Sums of squares for the gap of a qubit chain with a matrix-product ground state

On an infinite chain with the states |0⟩, |1⟩, Ω has amplitudes ⋯A(s₁)A(s₂)⋯, where
A(0) = [[0,1], [−1,1]]
A(1) = [[1,−1], [−1,0]]
In H = Σhᵢ, each h projects 3 adjacent sites on the kernel of their density matrix in Ω. Bound the bulk gap Δ.

All bounds are rounded outwards (lower ones down, upper ones up). The percentage width comes from the printed bounds, as does the percentage after “at least”, which is rounded down.

The entries of A(s₁)A(s₂)A(s₃) give the 3-site states that occur in Ω:
(1,1): −|000⟩ − 2|001⟩ − |011⟩ + |101⟩ + |110⟩ + 3|111⟩
(1,2): |001⟩ − |010⟩ + |011⟩ + |100⟩ − |101⟩ + |110⟩ − 2|111⟩
(2,1): −|001⟩ − |010⟩ − 3|011⟩ + |100⟩ + |101⟩ − |110⟩ − 2|111⟩
(2,2): −|000⟩ + |001⟩ − |010⟩ + 2|011⟩ − |100⟩ + |111⟩
They span 4 of 8 dimensions. Products of length 2 span all 2×2 matrices and 3 sites have exactly 4 zero-energy states. So on any longer stretch those differ only by their end indices, and Ω is the infinite chain's only one. The range of h is the orthogonal complement, spanned by these orthogonal vectors (squared norms in brackets):
φ₁ = |001⟩ − |011⟩ − |100⟩ + |110⟩ (4)
φ₂ = |000⟩ − |001⟩ − |010⟩ − |100⟩ − |101⟩ (5)
φ₃ = 2|000⟩ + |001⟩ − |010⟩ + |100⟩ + |101⟩ + |111⟩ (9)
φ₄ = 26|000⟩ − 41|001⟩ + 14|010⟩ + 45|011⟩ − 41|100⟩ + 94|101⟩ + 45|110⟩ − 50|111⟩ (19620)

The transfer map E(X) = ΣA(s)XA(s)ᵀ is [[1,−1,−1,2], [−1,0,0,1], [−1,0,0,1], [2,−1,−1,1]] on X₁₁,X₁₂,X₂₁,X₂₂. From (x + 1)x²(x − 3) = 0 its top eigenvalue is λ = 3, with left eigenvector L = [[2,−1], [−1,1]] and right R = diag(1, 1). The next in modulus is −1, so the correlation length is 0.910.

Upper bound. Superpose, with phases zˣ = e^(ikx), the states in which site x has B in place of A, where B(0) = 4e₁₁ − e₂₁ + 4e₂₂, B(1) = −3e₂₁ in matrix units eᵢⱼ. A term of H feels only the copies with B under it, and each φ contributes:
φ | N = ⟨φ|BAA + zABA + z²AAB⟩ | tr(N†LNR)/‖φ‖²
φ₁ | (−12−6z+2z²)e₁₁ + (4−4z²)e₁₂ + (−7−6z−3z²)e₂₁ + (2+6z+8z²)e₂₂ | 225/2 + 60 cos k − (89/2) cos 2k
φ₂ | (−4−12z−2z²)e₁₁ + (4+9z+4z²)e₁₂ + (−1+9z+z²)e₂₁ + (2−3z)e₂₂ | 180 + (684/5) cos k + (82/5) cos 2k
φ₃ | (−16+3z−2z²)e₁₁ + (8+3z+8z²)e₁₂ + (−12−21z+2z²)e₂₁ + (6+6z−8z²)e₂₂ | 1283/9 − 56 cos k + 32 cos 2k
φ₄ | (476+498z+28z²)e₁₁ + (−76−96z−76z²)e₁₂ + (249−246z−199z²)e₂₁ + (−48+402z+400z²)e₂₂ | 162809/1962 + (47464/545) cos k + (9329/1090) cos 2k
The sum 56466/109 + (24840/109) cos k + (1358/109) cos 2k, over λ³tr(LR) = 81, is the energy per site: 3.736 at k = π. Less their component 11/9 along Ω, copies 0,1,2,3 sites apart overlap by 473/81, −70/81, 64/81, −64/243, and the Fourier sum of all overlaps is the squared norm per site, 805/81. So Δ ≤ 0.376. The single mode Σₓe^(ikx)(Oₓ − ⟨O⟩)Ω with O = |1⟩⟨0| and k = π gives 0.568. Optimizing B on 1, 2, 3, 4, 5, 6 sites (4, 8, 16, 32, 64, 128 parameters, 0.09 s) gives Δ ≤ 0.375900, 0.375860, 0.375858, 0.375858, 0.375858, 0.375858 at k = π.

A short certificate, checked exactly, is M = 0.5{h₁,h₂} + 0.5{h₂,h₃} + {h₁,h₃} + 0.15h₁ + 0.35h₂ + 0.18h₃ ≥ 0, with h² = h. The anticommutators have total weight 1 at each distance up to 2, as in H², and farther terms commute and have products ≥ 0. So the translates of M add up to at most H² − 0.32H, and Δ ≥ 0.32.

Lower bounds. Let εₘ be the least nonzero level of m consecutive terms with open ends. Terms more than 2 apart commute, so their products are ≥ 0, and ‖h‖ ≤ 1. Squaring the block and adding its translates, as Knabe did, then gives Δ ≥ (mεₘ − 2²)/(m − 2), which no length below makes positive. More flexibly, a semidefinite program makes Σᵢⱼhᵢhⱼ/(m − |i − j|) − γΣhᵢ/m + Y⊗1 − 1⊗Y ≥ 0 on the block, where Y acts on the excited states of m − 1 terms, within each class of strings that they connect. Over all translates Y cancels and only distant products are missing, so H² ≥ γH and Δ ≥ γ.
m | largest matrix | εₘ ≥ | unknowns in Y | γ | seconds
3 | 32 | 0.4990 | 78 | 0.3747 | 0.03
4 | 64 | 0.4589 | 406 | 0.375815 | 0.09
5 | 128 | 0.4361 | 1830 | 0.375850 | 2
6 | 256 | 0.4215 | – | not run | 0.03
7 | 512 | 0.4117 | – | not run | 0.2

What mattered at m = 5. Each version of that inequality is limited by a worst block state (uncertified), whose products at distance 0, 1, … add up to about the best γ, in units of its energy. With Y = 0 it has 10, 26, 28, 26, 10% of its energy on successive terms, whereas Y forces equal shares.
version | products by distance | γ
Y = 0 | 1.000, −0.725, 0.030, 0.0001, ≈0 | 0.304
no products beyond distance 2 | 1.000, −0.650, 0.026 | 0.37575
full | 1.000, −0.650, 0.026, 0.0001, ≈0 | 0.375850

So 0.375850 ≤ Δ ≤ 0.375858, a width of 0.0021% of the upper bound. The level ε₇ exceeds Δ by at least 9.5%. A ring of 14 sites has gap 0.375858 (uncertified).